Raising a lower bound a few operators at a time: 4 electrons in 5 orbitals of dicarbon monoxide with its C2–O bond stretched to 1.60 Å

Dicarbon monoxide (C₂O, SMILES [C]=C=O, with its heavy atoms numbered from the left), with its C2–O bond stretched from 1.16 to 1.60 Å. It lies along z. Bond lengths in Å: C1–C2 1.32. We keep 4 electrons in 5 localized ROHF/6-31G* orbitals of the triplet, and freeze the other 16. Filled in the mean field: 1 = σ(C2–O). Half filled: 2 = πx(C1–C2), 3 = πy(C1–C2). Empty: 4 = πx*(C1–C2), 5 = πy*(C1–C2).

Let a_p and b_p remove an up and a down electron from orbital p, and E_pq = a_p†a_q + b_p†b_q. Then H = Σ h_pq E_pq + ½ Σ (pq|rs) (E_pq E_rs − δ_qr E_ps) is defined by these rounded integrals, with h_pq = h_qp and (pq|rs) = (qp|rs) = (rs|pq). Any others are set to zero. That can drop small repulsion integrals, apart from their mean field, which we add to h. With that and the rounding, this H is only a model of the active space. Energies are in millihartree.
h11 = −2183, h22 = −1625, h33 = −1625, h44 = −1373, h55 = −1373, h24 = 215, h35 = 215
(11|11) = 669, (11|22) = 362, (11|33) = 362, (11|44) = 397, (11|55) = 397, (22|22) = 448, (22|33) = 414, (22|44) = 454, (22|55) = 423, (33|33) = 448, (33|44) = 423, (33|55) = 454, (44|44) = 489, (44|55) = 452, (55|55) = 489
(12|12) = 13, (13|13) = 13, (14|14) = 30, (15|15) = 30, (23|23) = 17, (24|24) = 131, (25|25) = 12, (34|34) = 12, (35|35) = 131, (45|45) = 19
(11|24) = −121, (11|35) = −121, (22|24) = 14, (22|35) = 11, (33|24) = 11, (33|35) = 14, (44|24) = 7, (44|35) = 6, (55|24) = 6, (55|35) = 7
(12|14) = −17, (13|15) = −17, (23|25) = 2, (23|34) = 2, (23|45) = 16, (24|35) = 107, (25|34) = 12

E₀ is the lowest energy of this finite-basis H for 4 electrons with total spin 1. ⟨H⟩ is linear in the moments γ_pq = ⟨E_pq⟩ and Γ(pq|rs) = ⟨E_pq E_rs⟩ − δ_qr γ_ps, the spin-free one- and two-electron reduced density matrices (RDMs). As H is real, we can take the state to be real, with γ_pq = γ_qp and Γ(pq|rs) = Γ(rs|pq) = Γ(qp|sr). Minimizing ⟨H⟩ over all values of the moments that meet a chosen set of necessary conditions is a semidefinite program, and gives a lower bound (the variational 2-RDM method, or bootstrap).

Our operators are the excitations E_pq, the triplet excitations M_pq = √6 b_p†a_q, the singlet pairs S_pq = b_q a_p + b_p a_q, the triplet pairs T_pq = √6 a_q a_p, the hole pairs S† and T†, and c_p = √2 a_p and c†. The square roots only clear fractions. Averaging a state over all directions of its spin leaves γ and Γ unchanged, so we always do so, for trial states too. Then γ and Γ determine the averages of our operators' products. Normal ordering gives
⟨E_pq†E_rs⟩ = δ_pr γ_qs + Γ(qp|rs)
⟨M_pq†M_rs⟩ = 3δ_pr γ_qs − Γ(qp|rs) − 2Γ(qs|rp)
⟨S_pq†S_rs⟩ = Γ(pr|qs) + Γ(ps|qr)
⟨T_pq†T_rs⟩ = Γ(pr|qs) − Γ(ps|qr)
For holes, add 2δ_pq w_rs + 2δ_rs w_pq − δ_ps w_rq − δ_rq w_ps to each Γ(pq|rs), where w = δ − γ.

The N-representability conditions that we impose are:
- Sum rules, two for the number of electrons and one for the total spin: R = Σ γ_pp − 4, R_pq = Σ_r Γ(pq|rr) − 3γ_pq and V = Σ Γ(pq|qp) + 4 are zero.
- Box bounds: 0 ≤ γ_pp ≤ 2, 0 ≤ Γ(pp|qq) ≤ 4, and any other γ is within ±1 and Γ within ±2.
- ⟨A†A⟩ ≥ 0 for each single operator A above.
- The square O†O has ⟨O†O⟩ ≥ 0 for every real combination O of the operators in a chosen basis, so that their moment matrix ⟨A†B⟩ is positive semidefinite. It has a block for each type of operator, and the constant 1 counts as type E. Complete blocks give the P (S, T), Q (S†, T†) and G (E, M) conditions.

This H is small enough to diagonalize, so we do that first. To make a trial state, we take the main kets of the exact lowest state, and optimize and round their amplitudes. This trial state, which we don't normalize, gives an upper bound. In its kets, pq creates the singlet pair a_p†b_q† + a_q†b_p†, pp creates a_p†b_p†, and a lone p creates a_p†.
ψ = 50|11 2 3⟩ − 7|11 4 5⟩ + |22 3 4⟩ − |33 2 5⟩ − |44 2 3⟩ − |55 2 3⟩
Its energy is U ≈ −5143.375, and its correlation energy, counted from its first ket, is 15.4. The orbitals hold 2.00, 0.98, 0.98, 0.02 and 0.02 electrons. By the gap we mean U minus the lower bound, and by a gain or loss a rise or fall of the lower bound. We also solve with complete blocks beforehand, and use that bound and E₀ to judge our progress and decide when to stop.

We start with the operators that come nearest to annihilating ψ, those whose ⟨A†A⟩ in ψ is under 0.2 times its average over all states with this number and spin:
Block E: all but the constant, E11, E21, E22, E31, E33, E41, E42, E43, E51, E52 and E53
Block M: M11, M12, M13, M14, M15, M24, M25, M34, M35, M44, M45, M54, M55
Block S: all but S11, S12 and S13
Block S†: S11†, S12†, S13†, S14†, S15†, S22†, S23†, S33†
Block T: all but T12, T13 and T23
Block T†: T12†, T13†, T14†, T15†
Block c: c4, c5
Block c†: c1†
The bound is then −5768.

At each step we look for single operators or small groups that would rule out the current minimizer, and shortlist them, mainly by cheap estimates that use ψ. We try each candidate by solving again, and keep the one that raises the bound most per operator. Those that we show or work through are picked afterwards: the winner, and a sample that favours large gains and violations. Choices are made before rounding, and ties or very near ties are broken arbitrarily. Gains, losses and computed bounds follow from the rounded gaps, so a very small gain or loss shows as zero. Moments, matrix entries, weights and other diagnostics are each rounded from unrounded values, so they can disagree in the last digits, or show as zero when small. Numbers are computed in floating point unless they are called proved. Proved bounds are rounded outwards, and the windows between them come from the printed numbers, as do percentages. By the minimizer we mean the optimal moments, taken near their analytic centre if they aren't unique.

The dual solution is a certificate: it writes ⟨H⟩ as the bound plus nonnegative terms, such as weighted squares. A term's slack is its value in ψ, so the slacks add up to the gap and show where the bound, or ψ, falls short. In a tight certificate, an operator's square can therefore have a large weight only if the operator nearly annihilates ψ. A certificate's split into squares isn't unique, so squares that we quote in different places can come from different splits.

Step 1. The gap is 625. We try 43 candidates, and show 8.
Slack in each block or other part of the certificate, leaving out any that rounds to zero: box bounds 611, single operators 3, E 5, M 2, S 2, S† 1, T 1.
(a) The minimizer has Γ(24|35) = −2 (−0.14 in ψ; coefficient 214 in ⟨H⟩, counting every term with this moment), γ22 = 1, γ55 = 0, Γ(24|42) = 0 and Γ(35|53) = 0. For O = E35 + 0.8 E42,
⟨O†O⟩ = [γ55 + Γ(35|53)] + 0.64[γ22 + Γ(24|42)] + 1.6Γ(24|35) = 0.00 + 0.64 − 3.20 = −2.56, against 0.43 in ψ.
Adding E42 would constrain Γ(24|35), whose box-bound term has slack 347. It gains 341.
(b) The minimizer has Γ(12|14) = 2 (0.02 in ψ; coefficient −34 in ⟨H⟩), γ11 = 2, Γ(11|22) = 2, Γ(11|44) = 0, Γ(12|21) = −1 and Γ(14|41) = 0. For O = M12 + 0.6 M41,
⟨O†O⟩ = [3γ22 − 2Γ(11|22) − Γ(12|21)] + 0.36[3γ11 − 2Γ(11|44) − Γ(14|41)] − 3.6Γ(12|14) = 0.00 + 2.16 − 7.20 = −5.04, against 2.1 in ψ.
Adding M41 would constrain Γ(12|14) and Γ(14|14), whose box-bound terms have slack 67 + 59 = 126. It gains 107.
(c) The minimizer has Γ(25|34) = 2 (0.14 in ψ; coefficient 24 in ⟨H⟩), Γ(22|33) = 1, Γ(23|32) = −1, Γ(44|55) = 0 and Γ(45|54) = 0. For O = T45 + 0.8 T23,
⟨O†O⟩ = [Γ(44|55) − Γ(45|54)] + 0.64[Γ(22|33) − Γ(23|32)] + 1.6[Γ(24|35) − Γ(25|34)] = 0.00 + 1.28 − 6.40 = −5.12, against 0.86 in ψ.
Adding T23 would constrain Γ(24|35) and Γ(25|34), whose box-bound terms have slack 347 + 7 = 354. It gains 301.
Gains from other candidates: E11 → 4; E31 → 66; E33 → 4; E53 → 341; S11 → 247.
We keep E42, which moves an electron from πx(C1–C2) to πx*(C1–C2).

In tables, O combines the new operators, and perhaps some already in the basis, so that its square has a negative average at the minimizer.

Step 2. The gap is 283.7. We try 38 candidates, and show 9.
Slack by part: box bounds 255, single operators 2, E 22, M 2, S 2, S† 1.
The minimizer has Γ(13|15) = 2 (0.02 in ψ; coefficient −34 in ⟨H⟩), γ11 = 1.78, γ33 = 1.09, γ55 = 0.10, Γ(11|11) = 1.56, Γ(33|55) = 0.08 and Γ(35|53) = 0.08. For O = S11† − 0.9 S35†,
⟨O†O⟩ = [4 − 4γ11 + 2Γ(11|11)] + 0.81[2 − γ33 − γ55 + Γ(33|55) + Γ(35|53)] − 3.6Γ(13|15) = 0.00 + 0.79 − 7.20 = −6.41, against 0.75 in ψ.
Adding S35† would constrain Γ(13|15), whose box-bound term has slack 67. It gains 68.4.
Other candidates:
add | O | ⟨O†O⟩ | in ψ | gain
1 | E35 − 0.6 | −0.53 | 0.38 | 1.9
E22 | E35 − 0.6 E22 | −0.33 | 0.37 | 1.5
E33 | E35 − 0.5 E33 | −0.35 | 0.27 | 1.6
E41 | E12 − 0.7 E41 | −1.9 | 0.94 | 107.3
M41 | M14 − 0.7 M41 | −5.7 | 2.7 | 100.9
S11 | S11 − 0.9 S24 + 0.9 S44 | −11 | 3.8 | 235.9
S24† | S11† − 0.9 S24† | −6.4 | 0.75 | 66.9
S25† | S23† + 0.6 S25† | −0.81 | 0.40 | 1.8
We keep S11, which takes a singlet pair from σ(C2–O).

If a square averages to −v at the minimizer, forcing it up to zero should raise the bound by about kv²/2, where k is its stiffness. A new operator often gains more than that, since it allows other squares too. One extra solve gives the stiffness of every square: 1/k = gᵀ(∇²Φ)⁻¹g, where g is the gradient of that average with respect to the independent moments, and Φ = −μ Σ log det is the interior-point solver's barrier, summed over the blocks and scalar inequalities, at the central path's point with μ = gap/200. These estimates can be a poor guide, so we leave them out at steps where box bounds account for much of the gap, and out of a step's table, or its set of worked examples, if that has an estimate far above the gap.

Step 3. The gap is 47.8. We try 37 candidates, and show 7.
(a) The minimizer has Γ(24|35) = −0.45 (−0.14 in ψ; coefficient 214 in ⟨H⟩). For A = M34, B = M45 and C = M52,
⟨A†A⟩ = 3γ44 − 2Γ(33|44) − Γ(34|43) = 0.068
⟨A†B⟩ = −3Γ(34|54) = 0.123, ⟨B†B⟩ = 3γ55 − 2Γ(44|55) − Γ(45|54) = 0.33
⟨A†C⟩ = −2Γ(24|35) − Γ(25|34) = 0.45, ⟨B†C⟩ = −3Γ(25|45) = 0.04, ⟨C†C⟩ = 3γ22 − 2Γ(22|55) − Γ(25|52) = 2.85
So O = A − 0.3B − 0.2C has ⟨O†O⟩ = −0.037, against 0.13 in ψ.
Adding M52 would give the enlarged matrix the lowest eigenvalue −0.043, whose eigenvector's square has stiffness 130, which suggests a gain of 0.1. It gains 0.3.
(b) The minimizer has γ35 = 0.89 (0.00 in ψ; coefficient 430 in ⟨H⟩), γ33 = 1.08, γ55 = 0.11, Γ(35|53) = 0.10, Γ(35|55) = 0.00 and Γ(55|55) = 0.11. For O = E55 − 0.6 E53,
⟨O†O⟩ = [γ55 + Γ(55|55)] + 0.36[γ33 + Γ(35|53)] − 1.2[γ35 + Γ(35|55)] = 0.22 + 0.42 − 1.07 = −0.43, against 0.38 in ψ.
Adding E53 would give eigenvalue −0.45 and stiffness 21, so we expect 2.1. It gains 21.8.
Gains from other candidates: M23 → 1.4; M33 → 2.2; S13 → 2.0; S35† → 9.3; T13 → 1.8.
We keep E53, which moves an electron from πy(C1–C2) to πy*(C1–C2). To see why E24 and E53 go together, note that E24|11 4 5⟩ = E53|11 2 3⟩. These kets have amplitudes −7 and 50 in ψ, so they cancel in E24 + 0.14 E53. Its square averages to 0.00041 in ψ, against 0.020 for E24 alone. The new certificate has E53 in the square of E24 + 0.58 E35 + 0.3 E53 + 0.18 E42 + …, with weight 160, and its cross terms with E53 supply 95 of the coefficient 214 of Γ(24|35) in ⟨H⟩.

Step 4. The gap is 25.96. We try 38 candidates, and show 10.
Slack by part: single operators 2.0, E 9.8, M 2.2, S 10.7, S† 1.2, T 0.1.
Terms with most slack, taking at most one from each block: the square of S24 + S35 − 0.85 S44 − 0.85 S55 + … with weight 23 has 10; the square of E24 + E35 + 0.3 E42 + 0.3 E53 + … with weight 125 has 6.
(a) The minimizer has Γ(11|24) = 0.27 (0.00 in ψ; coefficient −242 in ⟨H⟩) and Γ(24|35) = −0.30 (−0.14 in ψ; coefficient 214 in ⟨H⟩). For A = E24, B = E33, C = E11 and D = E53,
⟨A†A⟩ = γ44 + Γ(24|42) = 0.09
⟨A†B⟩ = Γ(24|33) = 0.03, ⟨B†B⟩ = γ33 + Γ(33|33) = 1.06
⟨A†C⟩ = Γ(11|24) = 0.27, ⟨B†C⟩ = Γ(11|33) = 1.92, ⟨C†C⟩ = γ11 + Γ(11|11) = 3.59
⟨A†D⟩ = Γ(24|35) = −0.30, ⟨B†D⟩ = Γ(33|35) = −0.02, ⟨C†D⟩ = Γ(11|35) = 0.27, ⟨D†D⟩ = γ33 + Γ(35|53) = 1.06
So O = A + 0.8B − 0.5C + 0.4D has ⟨O†O⟩ = −0.28, against 0.13 in ψ.
Adding E11 and E33 would give eigenvalue −0.20 and stiffness 110, so we expect 2.2. They gain 10.20, and separately they gain 1.21 and 0.15.
(b) The minimizer has Γ(25|34) = 0.31 (0.14 in ψ; coefficient 24 in ⟨H⟩), Γ(24|35) = −0.30 (−0.14 in ψ; coefficient 214 in ⟨H⟩), Γ(22|33) = 1.01, Γ(23|32) = −0.98, Γ(44|55) = 0.01 and Γ(45|54) = −0.01. For O = T45 + 0.3 T23,
⟨O†O⟩ = [Γ(44|55) − Γ(45|54)] + 0.09[Γ(22|33) − Γ(23|32)] + 0.6[Γ(24|35) − Γ(25|34)] = 0.020 + 0.179 − 0.366 = −0.167, against 0.050 in ψ.
Adding T23 would give eigenvalue −0.16 and stiffness 270, so we expect 3.5. It gains 4.96.
Gains from other candidates: E11 → 1.21; M22 → 0.43; M31 → 1.74; M53 → 0.41; S13 → 0.52; S24† → 2.05; S24†, S35† and S44† → 7.97; S35† → 2.05.
We keep E11 and E33. Note that E33|11 2 3⟩ = 0.5 E11|11 2 3⟩. So this ket of ψ is annihilated by E33 − 0.5 E11. Its square averages to 0.022 in ψ, against 1.0 for E33 alone. The new certificate has E11 in the square of E35 + 0.57 E24 + 0.36 E33 − 0.18 E11 + 0.13 E53 + …, with weight 208, and its cross terms with E11 supply −82 of the coefficient −242 of Γ(11|35) in ⟨H⟩.

Step 5. The gap is 15.76. We try 24 candidates, and show 9.
(a) The minimizer has Γ(24|35) = −0.22 (−0.14 in ψ; coefficient 214 in ⟨H⟩), Γ(25|34) = 0.22 (0.14 in ψ; coefficient 24 in ⟨H⟩), Γ(45|54) = −0.004 (−0.019 in ψ; coefficient 19 in ⟨H⟩), Γ(22|33) = 0.97, Γ(23|32) = −0.97 and Γ(44|55) = 0.00. For O = T45 + 0.2 T23,
⟨O†O⟩ = [Γ(44|55) − Γ(45|54)] + 0.04[Γ(22|33) − Γ(23|32)] + 0.4[Γ(24|35) − Γ(25|34)] = 0.004 + 0.078 − 0.176 = −0.094, against 0.0072 in ψ.
Adding T23 would give eigenvalue −0.092 and stiffness 820, so we expect 3.5. It gains 5.89.
(b) The minimizer has Γ(33|55) = 0.024 (0.002 in ψ) and Γ(25|34) = 0.22 (0.14 in ψ; coefficient 24 in ⟨H⟩). For A = M35, B = M55 and C = M42,
⟨A†A⟩ = 3γ55 − 2Γ(33|55) − Γ(35|53) = 0.018
⟨A†B⟩ = −3Γ(35|55) = 0.030, ⟨B†B⟩ = 3γ55 − 3Γ(55|55) = 0.055
⟨A†C⟩ = −Γ(24|35) − 2Γ(25|34) = −0.223, ⟨B†C⟩ = −Γ(24|55) − 2Γ(25|54) = 0.01, ⟨C†C⟩ = 3γ22 − 2Γ(22|44) − Γ(24|42) = 2.93
So O = A − 0.5B + 0.1C has ⟨O†O⟩ = −0.015, against 0.074 in ψ.
Adding M42 would give eigenvalue −0.014 and stiffness 2100, so we expect 0.21. It gains 0.47.
(c) The minimizer has Γ(25|52) = −0.017 (−0.001 in ψ; coefficient 12 in ⟨H⟩), γ33 = 0.98, γ55 = 0.030 and Γ(34|43) = −0.02. For O = E25 − 0.2 E43,
⟨O†O⟩ = [γ55 + Γ(25|52)] + 0.04[γ33 + Γ(34|43)] − 0.4Γ(25|34) = 0.013 + 0.038 − 0.088 = −0.037, against 0.0040 in ψ.
Adding E43 would give eigenvalue −0.042 and stiffness 3000, so we expect 2.6. It gains 2.95.
Gains from other candidates: E21 → 0.67; E22 → 1.62; E31 → 0.53; M31 and M51 → 0.43; S24†, S35† and S55† → 7.07; S35† → 1.21.
We keep T23, which takes a triplet pair from πx(C1–C2) and πy(C1–C2). Note that T45|11 4 5⟩ = T23|11 2 3⟩. These kets have amplitudes −7 and 50 in ψ, so they cancel in T45 + 0.14 T23. Its square averages to 0.00008 in ψ, against 0.038 for T45 alone. The new certificate has T23 in the square of T45 + 0.27 T25 + 0.18 T23 + 0.05 T34, with weight 135, and its cross terms with T23 supply 48 of the coefficient 214 of Γ(24|35) in ⟨H⟩.

Step 6. The gap is 9.87. We try 25 candidates, and show 9.
Slack by part: single operators 0.6, E 1.5, M 0.6, S 5.8, S† 0.8, T 0.6.
Terms with most slack: the square of S35 + 0.99 S24 − 0.78 S44 − 0.78 S55 + … with weight 39 has 5.1.
(a) The minimizer has Γ(11|11) = 1.93 (2.00 in ψ) and Γ(12|14) = 0.12 (0.02 in ψ; coefficient −34 in ⟨H⟩). For A = S11†, B = S24† and C = S35†,
⟨A†A⟩ = 4 − 4γ11 + 2Γ(11|11) = 0.00
⟨A†B⟩ = 2Γ(12|14) = 0.24, ⟨B†B⟩ = 2 − γ22 − γ44 + Γ(22|44) + Γ(24|42) = 1.01
⟨A†C⟩ = 2Γ(13|15) = 0.21, ⟨B†C⟩ = Γ(23|45) + Γ(25|43) = 0.01, ⟨C†C⟩ = 2 − γ33 − γ55 + Γ(33|55) + Γ(35|53) = 1.00
So O = A − 0.2B − 0.2C has ⟨O†O⟩ = −0.10, against 0.055 in ψ.
Adding S24† and S35† would give eigenvalue −0.093 and stiffness 420, so we expect 1.8. They gain 3.56, and separately they gain 1.47 and 1.12.
(b) The minimizer has Γ(11|11) = 1.93 (2.00 in ψ) and Γ(24|35) = −0.170 (−0.137 in ψ; coefficient 214 in ⟨H⟩). For A = E35, B = E11, C = E42 and D = 1,
⟨A†A⟩ = γ55 + Γ(35|53) = 0.0364
⟨A†B⟩ = Γ(11|35) = 0.0134, ⟨B†B⟩ = γ11 + Γ(11|11) = 3.901
⟨A†C⟩ = Γ(24|35) = −0.170, ⟨B†C⟩ = Γ(11|24) = 0.005, ⟨C†C⟩ = γ22 + Γ(24|42) = 0.99
⟨A†D⟩ = γ35 = −0.0040, ⟨B†D⟩ = γ11 = 1.9669, ⟨C†D⟩ = γ24 = −0.003, ⟨D†D⟩ = 1
So O = A − 0.47B + 0.2C + 0.9D has ⟨O†O⟩ = −0.0061, against 0.0060 in ψ.
Adding the constant would give eigenvalue −0.0077 and stiffness 34000, so we expect 1.0. It gains 1.79.
Gains from other candidates: E43 → 0.98; M21 → 0.05; M41 → 0.15; M53 → 0.02; S24† → 1.47; S24†, S35† and S44† → 4.38; S24†, S35† and S55† → 4.48.
We keep the constant.

Step 7. The gap is 8.08. We try 21 candidates, and show 9.
(a) The minimizer has Γ(11|11) = 1.95 (2.00 in ψ) and Γ(12|14) = 0.11 (0.02 in ψ; coefficient −34 in ⟨H⟩). For A = S11†, B = S24† and C = S35†,
⟨A†A⟩ = 4 − 4γ11 + 2Γ(11|11) = 0.00
⟨A†B⟩ = 2Γ(12|14) = 0.22, ⟨B†B⟩ = 2 − γ22 − γ44 + Γ(22|44) + Γ(24|42) = 1.00
⟨A†C⟩ = 2Γ(13|15) = 0.22, ⟨B†C⟩ = Γ(23|45) + Γ(25|43) = 0.01, ⟨C†C⟩ = 2 − γ33 − γ55 + Γ(33|55) + Γ(35|53) = 1.00
So O = A − 0.2B − 0.2C has ⟨O†O⟩ = −0.10, against 0.055 in ψ.
Adding S24† and S35† would give eigenvalue −0.089 and stiffness 540, so we expect 2.1. They gain 3.40, and separately they gain 1.45 and 1.45.
(b) The minimizer has Γ(11|11) = 1.950 (2.00 in ψ), Γ(12|14) = 0.111 (0.02 in ψ; coefficient −34 in ⟨H⟩), γ11 = 1.975, γ22 = 0.99, γ44 = 0.02, Γ(22|44) = 0.01 and Γ(24|42) = 0.01. For O = S11† − 0.2 S24†,
⟨O†O⟩ = [4 − 4γ11 + 2Γ(11|11)] + 0.04[2 − γ22 − γ44 + Γ(22|44) + Γ(24|42)] − 0.8Γ(12|14) = 0.000 + 0.040 − 0.089 = −0.049, against 0.031 in ψ.
Adding S24† would give eigenvalue −0.047 and stiffness 750, so we expect 0.83. It gains 1.45.
(c) The minimizer has Γ(13|15) = 0.11 (0.02 in ψ; coefficient −34 in ⟨H⟩) and Γ(15|15) = −0.13 (−0.04 in ψ; coefficient 30 in ⟨H⟩). For A = M15, B = M31 and C = M51,
⟨A†A⟩ = 3γ55 − 2Γ(11|55) − Γ(15|51) = 0.054
⟨A†B⟩ = −3Γ(13|15) = −0.332, ⟨B†B⟩ = 3γ11 − 2Γ(11|33) − Γ(13|31) = 2.97
⟨A†C⟩ = −3Γ(15|15) = 0.386, ⟨B†C⟩ = −2Γ(11|35) − Γ(13|51) = 0.01, ⟨C†C⟩ = 3γ11 − 2Γ(11|55) − Γ(15|51) = 5.91
So O = A + 0.1B − 0.07C has ⟨O†O⟩ = −0.0079, against 0.035 in ψ.
Adding M31 and M51 would give eigenvalue −0.018 and stiffness 1000, so we expect 0.16. They gain 0.34, and separately they gain 0.00 and 0.07.
Gains from other candidates: E43 → 0.34; E51 → 0.68; M51 → 0.07; S24†, S35† and S44† → 4.07; S24†, S35† and S55† → 4.07; S35† → 1.45.
We keep S24† and S35†.

Step 8. The gap is 4.68. We try 14 candidates, and show 6.
Terms with most slack: the square of S44 + S55 + 0.22 S22 + 0.22 S33 + … with weight 48 has 2.5; the square of S11† − 0.09 S24† − 0.09 S35† + … with weight 74 has 0.7.
(a) The minimizer has Γ(11|11) = 1.971 (1.997 in ψ) and Γ(15|15) = −0.15 (−0.04 in ψ; coefficient 30 in ⟨H⟩). For A = S11†, B = S24† and C = S55†,
⟨A†A⟩ = 4 − 4γ11 + 2Γ(11|11) = 0.018
⟨A†B⟩ = 2Γ(12|14) = 0.094, ⟨B†B⟩ = 2 − γ22 − γ44 + Γ(22|44) + Γ(24|42) = 0.99
⟨A†C⟩ = 2Γ(15|15) = −0.29, ⟨B†C⟩ = 2Γ(25|45) = 0.00, ⟨C†C⟩ = 4 − 4γ55 + 2Γ(55|55) = 3.95
So O = A − 0.1B + 0.07C has ⟨O†O⟩ = −0.012, against 0.017 in ψ.
Adding S55† would give eigenvalue −0.021 and stiffness 1900, so we expect 0.42. It gains 0.67.
(b) The minimizer has Γ(14|14) = −0.147 (−0.04 in ψ; coefficient 30 in ⟨H⟩), γ11 = 1.98, γ44 = 0.0206 and Γ(14|41) = −0.0138. For O = E14 + 0.07 E41,
⟨O†O⟩ = [γ44 + Γ(14|41)] + 0.0049[γ11 + Γ(14|41)] + 0.14Γ(14|14) = 0.0068 + 0.0096 − 0.0206 = −0.0042, against 0.0054 in ψ.
Adding E41 would give eigenvalue −0.0055 and stiffness 11000, so we expect 0.17. It gains 0.17.
(c) The minimizer has Γ(11|11) = 1.971 (1.997 in ψ) and Γ(15|15) = −0.15 (−0.04 in ψ; coefficient 30 in ⟨H⟩). For A = S11†, B = S55† and C = S44†,
⟨A†A⟩ = 4 − 4γ11 + 2Γ(11|11) = 0.018
⟨A†B⟩ = 2Γ(15|15) = −0.29, ⟨B†B⟩ = 4 − 4γ55 + 2Γ(55|55) = 3.95
⟨A†C⟩ = 2Γ(14|14) = −0.29, ⟨B†C⟩ = 2Γ(45|45) = 0.01, ⟨C†C⟩ = 4 − 4γ44 + 2Γ(44|44) = 3.95
So O = A + 0.1B + 0.07C has ⟨O†O⟩ = −0.022, against 0.038 in ψ.
Adding S44† and S55† would give eigenvalue −0.042 and stiffness 2300, so we expect 2.0. They gain 2.47, and separately they gain 0.67 and 0.67.
Gains from other candidates: E51 → 0.17; M42 and M53 → 0.01; S44† → 0.67.
We keep S44† and S55†. The new certificate has S44† in the square of S11† − 0.07 S24† − 0.07 S35† + 0.04 S44† + …, with weight 118, and its cross terms with S44† supply 20 of the coefficient 30 of Γ(14|14) in ⟨H⟩.

Step 9. The gap is 2.210. We try 16 candidates, and show 8.
Terms with most slack: the square of S11† − 0.07 S24† − 0.07 S35† + 0.04 S44† + … with weight 118 has 0.7; the square of S44 + S55 + 0.41 S22 + 0.41 S33 + … with weight 32 has 0.26.
(a) The minimizer has γ55 = 0.0186 (0.0204 in ψ) and Γ(25|52) = −0.0018 (−0.0008 in ψ; coefficient 12 in ⟨H⟩). For A = E25 and B = E43,
⟨A†A⟩ = γ55 + Γ(25|52) = 0.0167
⟨A†B⟩ = Γ(25|34) = 0.139, ⟨B†B⟩ = γ33 + Γ(34|43) = 0.99
So O = A − 0.14B has ⟨O†O⟩ = −0.0028, against 0.00041 in ψ.
Adding E43 would give eigenvalue −0.0033 and stiffness 9200, so we expect 0.050. It gains 0.111.
(b) The minimizer has Γ(13|31) = −0.987 (−0.979 in ψ; coefficient 13 in ⟨H⟩). For A = E13 and B = E51,
⟨A†A⟩ = γ33 + Γ(13|31) = 0.00048
⟨A†B⟩ = Γ(13|15) = 0.0362, ⟨B†B⟩ = γ11 + Γ(15|51) = 1.97
So O = A − 0.02B has ⟨O†O⟩ = −0.00018, against 0.0020 in ψ.
Adding E51 would give eigenvalue −0.00019 and stiffness 39000, so we expect 0.001. It gains 0.003.
(c) The minimizer has γ44 = 0.0186 (0.0204 in ψ) and Γ(34|43) = −0.0018 (−0.0008 in ψ; coefficient 12 in ⟨H⟩). For A = E34 and B = E52,
⟨A†A⟩ = γ44 + Γ(34|43) = 0.0167
⟨A†B⟩ = Γ(25|34) = 0.139, ⟨B†B⟩ = γ22 + Γ(25|52) = 0.99
So O = A − 0.14B has ⟨O†O⟩ = −0.0028, against 0.00041 in ψ.
Adding E52 would give eigenvalue −0.0033 and stiffness 9200, so we expect 0.050. It gains 0.111.
Gains from other candidates: E21 → 0.004; E31 → 0.004; E41 → 0.003; M22, M42 and M53 → 0.002; M33, M42 and M53 → 0.002.
We keep E43, which moves an electron from πy(C1–C2) to πx*(C1–C2). Note that E25|11 4 5⟩ = −E43|11 2 3⟩. These kets have amplitudes −7 and 50 in ψ, so they cancel in E25 − 0.14 E43. Its square averages to 0.00041 in ψ, against 0.020 for E25 alone. The new certificate has E43 in the square of E25 + 0.17 E45 − 0.14 E43 − 0.08 E23 + …, with weight 75, and its cross terms with E43 supply 1.7 of the coefficient 4 of Γ(23|34) in ⟨H⟩.

With 12 operators added, the bound is −5145.474 and the gap is 2.099. We stop here, because little is left to gain in this way.

To judge what completing one block would gain, we can add up kv²/2 over the negative eigenvectors that it would have at the last minimizer:
block | lowest eigenvalue | Σ kv²/2 | gain
E | −0.0049 | 0.17 | 0.357
M | −0.000070 | <0.001 | 0.002
S | 0 | 0 | 0.000
S† | 0 | 0 | 0.000
T | 0 | 0 | 0.000
T† | 0.011 | 0 | 0.000
Completing every block, which gives all of P, Q and G, would leave a gap of 1.742. Adding the T1 and T2 conditions as well, ⟨O†O + OO†⟩ ≥ 0 for every cubic O, would leave 0.135.

To see which of the first 8 choices still matter, we take each out of the final basis in turn:
operators | gain when added | loss if removed now
E42 | 341 | 1.82
S11 | 235.9 | 0.532
E53 | 21.8 | 2.61
E11, E33 | 10.20 | 9.02
T23 | 5.89 | 1.13
1 | 1.79 | 0.707
S24†, S35† | 3.40 | 3.45
S44†, S55† | 2.47 | 2.57

Every eigenstate is also stationary, with ⟨[H, E_pq]⟩ = 0, which is linear in the same moments.
This is what the most violated of these conditions would have gained at step 3, where the gap was 47.8 and our choice gained 21.8:
condition | value at the minimizer | gain
⟨[H, E24]⟩ = 0 | −164 | 1.7
⟨[H, E35]⟩ = 0 | −264 | 1.6
Imposing them for all p and q gains 1.7 at that step, 0.003 with the final basis, and 0.000 with complete blocks.

A cheaper search takes the candidate with the highest score per operator at each step, without trying the others. Let −v be the lowest eigenvalue that the candidate's block would have at the minimizer, and s the average in ψ of that eigenvector's square. To offset the factors √6, we divide the violations in blocks M, T and T† by 3 before comparing them. From the same start, each score picks up to 12 operators, and stops sooner if it finds no candidate that fits. These are its picks, and the gap after each:
By the violation v: S11 → 378; E43 → 207.0; E42 → 40.4; S35† → 33.7; E11 and E22 → 18.50; S55† → 16.48; E53 → 9.03; S24† → 6.52; S44† → 4.35; E33 → 3.23; E52 → 1.886.
By the relative violation v/(v + s): S24† → 555; S35† → 486; E42 → 148.4; E53 → 130.4; E43 → 128.7; E52 → 127.3; T23 → 126.7; S11 → 14.33; S44† → 12.65; S55† → 9.86; E22 and E33 → 5.30.
By their product v²/(v + s): S11 → 378; E43 → 207.0; E42 → 40.4; S35† → 33.7; E11 and E22 → 18.50; E53 → 10.51; S24† → 8.75; S55† → 6.52; S44† → 4.35; E33 → 3.23; E52 → 1.886.
The search above left 2.099 after 12 operators.

For a proof in whole numbers, we take the conditions that we chose, and leave out operators or split blocks wherever that loses little. We then search for whole numbers near their sum-of-squares certificate for 100⟨H⟩, by lattice reduction and simulated annealing, having found nothing good enough for 20⟨H⟩ or 40⟨H⟩. Each Gram matrix Z below is given by its lower triangle. It is positive semidefinite, since in Gaussian elimination no pivot is negative, and a zero pivot has only zeros beside it, and so Σ Z_AB ⟨A†B⟩ ≥ 0.

E24: 22805
E35: 10611 21685
1: 10159 18204 18029
E11: −6186 −8650 −8145 3881
E44: 406 −3593 −4105 1539 1454
E33: 2042 −1053 −1874 454 1041 961
E53: 3362 1624 1546 −933 48 295 497
E42: 1590 3166 2675 −1272 −526 −153 243 463
Pivots: 22805, 16748, 2658, 5.3, 11, 0.42, 0.39, 0.52

E12: 3701
E14: 1434 770
Pivots: 3701, 214

E13: 2893
E15: 1631 940
Pivots: 2893, 20

E25: 7778
E54: 758 6248
E45: 2108 −3132 2715
E32: −1052 1784 −980 1752
E23: 486 1380 −338 922 806
E43: −1108 −102 −307 148 −71 158
Pivots: 7778, 6174, 340, 723, 142, 0.12

M11: 1981
M55: −396 89
Pivots: 1981, 10

S44: 4646
S55: 2020 3536
S33: 291 2452 2610
S22: 2470 291 −40 2093
S24: 1199 −341 44 1469 1729
S35: 85 −21 688 642 1140 1193
S11: 276 242 95 91 −8 −42 24
Pivots: 4646, 2658, 557, 118, 170, 112, 0.09

S34: 5741
S45: 1819 3482
S23: 495 3240 3330
Pivots: 5741, 2906, 16

S11†: 11385
S24†: −842 63
S35†: −808 60 58
S55†: 508 −38 −36 23
S44†: 474 −35 −34 21 20
S22†: 234 −15 −16 9 10 14
S33†: 230 −18 −16 11 9 4 13
Pivots: 11385, 0.73, 0.57, 0.01, 0, 1.8, 2.5

S14†: 6284
S12†: −3134 1653
Pivots: 6284, 90

S15†: 4530
S13†: −3331 2461
Pivots: 4530, 12

T45: 6491
T25: 2108 2524
T34: −1512 154 645
T23: 932 286 −224 134
Pivots: 6491, 1839, 67, 0.01

Single squares, with |O|² = O†O: 6279|T35|² + 7906|T24|²
Sum rules: −107166 R + 14721 R11 + 19826 R22 − 3016 R24 + 18110 R33 + 1628 R35 + 15601 R44 + 19626 R55 − 2027 V
Subtract the averages of all these from 100⟨H⟩. For example, these coefficients of 100⟨H⟩ split as follows:
Γ(12|14): −3400 = −32 (S) − 3368 (S†)
Γ(12|21): 1300 = 3701 (E) + 1653 (S†) − 4054 (sum rules)
Γ(13|15): −3400 = −168 (S) − 3232 (S†)
Γ(13|31): 1300 = 2893 (E) + 2461 (S†) − 4054 (sum rules)
Γ(14|14): 3000 = 1104 (S) + 1896 (S†)
Γ(14|41): 3000 = 770 (E) + 6284 (S†) − 4054 (sum rules)
Γ(15|15): 3000 = 968 (S) + 2032 (S†)
Γ(23|32): 1700 = 2558 (E) + 3330 (S) − 134 (T) − 4054 (sum rules)
Γ(24|35): 21400 = 13056 (E) + 6480 (S) + 1864 (T)
Γ(25|34): 2400 = −2216 (E) + 6480 (S) − 1864 (T)
The remainder is −514503 − 37γ11 + 29γ44 + 39γ55 + 16Γ(11|44) + 31Γ(11|55) + 387Γ(22|22) + 275Γ(22|44) + 324Γ(22|55) + 110Γ(33|33) + 121Γ(33|44) + 134Γ(33|55) + 90Γ(44|44), which by the box bounds is at least −514577.
So E₀ ≥ −514577/100. The computed bound was −5145.474, so this shorter proof gives up 0.296.

With the trial state, we have proved −5145.770 ≤ E₀ ≤ −5143.374, a window of 2.396, or 16% of ψ's correlation energy. Our earlier diagonalization gave E₀ ≈ −5143.484, so the lower bound is off by 2.286 and the upper by 0.110.